Building a superpotential for a sum of two powers, one function at a time

In the continuum in three dimensions, H = −∇² + V(r) (ħ = 1, mass ½), with V(r) = r^(3/2) + 0.2r. Bound the lowest level E with ℓ = 0 and with ℓ = 1 by factorizing H. Errors are relative to the kinetic energy.

Bounds are rounded outwards (lower ones down, upper ones up). Errors come from the printed numbers, unless stated otherwise.

For ℓ = 0 and any φ(r), let A = d/dr − 1/r + φ. On reduced radial functions H = A†A + L, where L = V + φ′ + 2φ/r − φ², so E ≥ inf L (Barta), as A†A ≥ 0. If the solution of Au = 0 has a finite norm and energy, it gives the upper bound ⟨L⟩. Maximizing inf L is a convex problem. Of 33 candidate terms, each step adds the one that does best and can be rounded and proved in interval arithmetic, with near ties going to the shorter formula. A few of the others, picked by rank, are compared with it, using unrounded and uncertified optima. The tables give each step's bounds, L at a few radii, and the time to round and prove the lower bound. Errors are measured from the middle of the node count's interval.

1. Alone, r^(3/4) leaves an error of 8.9%. Using r e^(−0.2r) instead would make it about the same, and using r/√(4 + r²) instead would make it 1.3 times as large. With φ = 0.9r^(3/4), L = 2.475/r^(1/4) + 0.2r + 0.19r^(3/2) ≥ 2.85, tightest at r ≈ 1.2. Here u = r exp(−18r^(7/4)/35).
2. Adding r/√(25 + r²) removes 92% of the error. That gain would be 86% as large with r/(1 + r²), under 1% with e^(−r) and under 1% with 1/r. With φ = 0.35r^(3/4) + 2.683r/√(25 + r²), L = 0.9625/r^(1/4) + 0.2r + 0.8775r^(3/2) + 8.049/√(25 + r²) − 1.8781r^(7/4)/√(25 + r²) − 7.198489r²/(25 + r²) − 2.683r²/(25 + r²)^(3/2) ≥ 2.9512, tightest at r ≈ 0.81 and 2.0. Here u = r exp(−0.2r^(7/4) − 2.683√(25 + r²)).
3. Adding r/√(0.04 + r²) removes 79% of the error. That gain would be 81% as large with r e^(−5r), under 1% with e^(−r) and under 1% with 1/r. With φ = 0.68r^(3/4) + 1.42r/√(25 + r²) − 0.0873r/√(0.04 + r²), φ′ = 0.51/r^(1/4) + 35.5/(25 + r²)^(3/2) − 0.4365/(1 + 25r²)^(3/2) and L ≥ 2.9581, tightest at r ≈ 0.84 and 1.8.
4. Adding r/(1 + r²) removes 37% of the error. That gain would be 54% as large with r e^(−0.04r²). With φ = r^(3/4) + 0.16r/√(25 + r²) − 0.132r/√(0.04 + r²) − 0.057r/(1 + r²), φ′ = 0.75/r^(1/4) + 4/(25 + r²)^(3/2) − 0.66/(1 + 25r²)^(3/2) + 0.057(1 + r)(r − 1)/(1 + r²)² and L ≥ 2.9588, tightest at r ≈ 0.28, 0.78 and 1.7.

A validated node count gives 2.95997096 < E < 2.95997098, with a kinetic energy near 1.23.
step | lower | error | upper | error | L(0.2) | L(0.68) | L(1.2) | L(1.8) | L(3) | time
1 | 2.85 | 8.9% | 2.9629 | 0.24% | 3.76 | 2.97 | 2.85 | 2.96 | 3.47 | 10 ms
2 | 2.9512 | 0.71% | 2.960024 | 0.0043% | 3.131 | 2.9532 | 2.9555 | 2.9523 | 3.0414 | 40 ms
3 | 2.9581 | 0.15% | 2.959982 | 0.00090% | 2.9656 | 2.9585 | 2.9587 | 2.9581 | 3.0133 | 90 ms
4 | 2.9588 | 0.095% | 2.9599730 | 0.00017% | 2.9701 | 2.9591 | 2.9593 | 2.9589 | 2.9685 | 0.1 s

Refitting without one term multiplies the final unrounded error by 3.5 (r^(3/4)), 20 (r/√(25 + r²)), 3.2 (r/√(0.04 + r²)) and 1.7 (r/(1 + r²)). At step 4 the dual optimum (uncertified), the lowest-energy distribution that these terms can't rule out, puts probabilities 0.05, 0.43 and 0.52 at r ≈ 0.283, 0.779 and 1.72. Its ⟨r⟩ ≈ 1.24 and ⟨V⟩ ≈ 1.72 compare with the true 1.24 and 1.73.

For ℓ = 1, L = V + φ′ + 4φ/r − φ².

1. Alone, r^(3/4) leaves an error of 4.9%. Using r/(25 + r²) instead would make it 1.3 times as large, and using r e^(−0.04r²) instead would make it 1.4 times as large. With φ = 0.9r^(3/4), L = 4.275/r^(1/4) + 0.2r + 0.19r^(3/2) ≥ 4.504, tightest at r ≈ 1.7. Here u = r² exp(−18r^(7/4)/35).
2. Adding r/(1 + r²) removes 93% of the error. That gain would be 99% as large with r e^(−r). With φ = 0.98r^(3/4) − 0.278r/(1 + r²), L = 4.655/r^(1/4) + 0.2r + 0.0396r^(3/2) − 1.39/(1 + r²) + 0.54488r^(7/4)/(1 + r²) + 0.478716r²/(1 + r²)² ≥ 4.5914, tightest at r ≈ 1.0 and 2.0. Here u = r² (1 + r²)^(0.139) exp(−0.56r^(7/4)).
3. Adding r e^(−4r²) removes 54% of the error. That gain would be 40% as large with r/√(0.25 + r²). With φ = 0.983r^(3/4) − 0.2915r/(1 + r²) − 0.123r e^(−4r²), L = 4.66925/r^(1/4) + 0.2r + 0.033711r^(3/2) − 1.4575/(1 + r²) + 0.573089r^(7/4)/(1 + r²) + 0.49802775r²/(1 + r²)² − 0.615e^(−4r²) + 0.241818r^(7/4) e^(−4r²) + 0.984r²e^(−4r²) − 0.071709r²e^(−4r²)/(1 + r²) − 0.015129r²e^(−8r²) ≥ 4.5949, tightest at r ≈ 0.57, 1.1 and 2.2.

A validated node count gives 4.59786823 < E < 4.59786824, with a kinetic energy near 1.92.
step | lower | error | upper | error | L(0.5) | L(1.1) | L(1.7) | L(2.3) | L(3) | time
1 | 4.504 | 4.9% | 4.6006 | 0.14% | 5.251 | 4.614 | 4.505 | 4.594 | 4.836 | 9 ms
2 | 4.5914 | 0.34% | 4.597915 | 0.0024% | 4.744 | 4.5920 | 4.5931 | 4.5932 | 4.6195 | 40 ms
3 | 4.5949 | 0.15% | 4.5978782 | 0.00052% | 4.5995 | 4.5950 | 4.5972 | 4.5954 | 4.6140 | 70 ms

At step 2 the dual optimum (uncertified), the lowest-energy distribution that these terms can't rule out, puts probabilities 0.35 and 0.65 at r ≈ 1.0 and 2.1. Its ⟨r⟩ ≈ 1.72 and ⟨V⟩ ≈ 2.67 compare with the true 1.71 and 2.68.

These factorizations alone put the excitation energy between 1.6349 and 1.6391.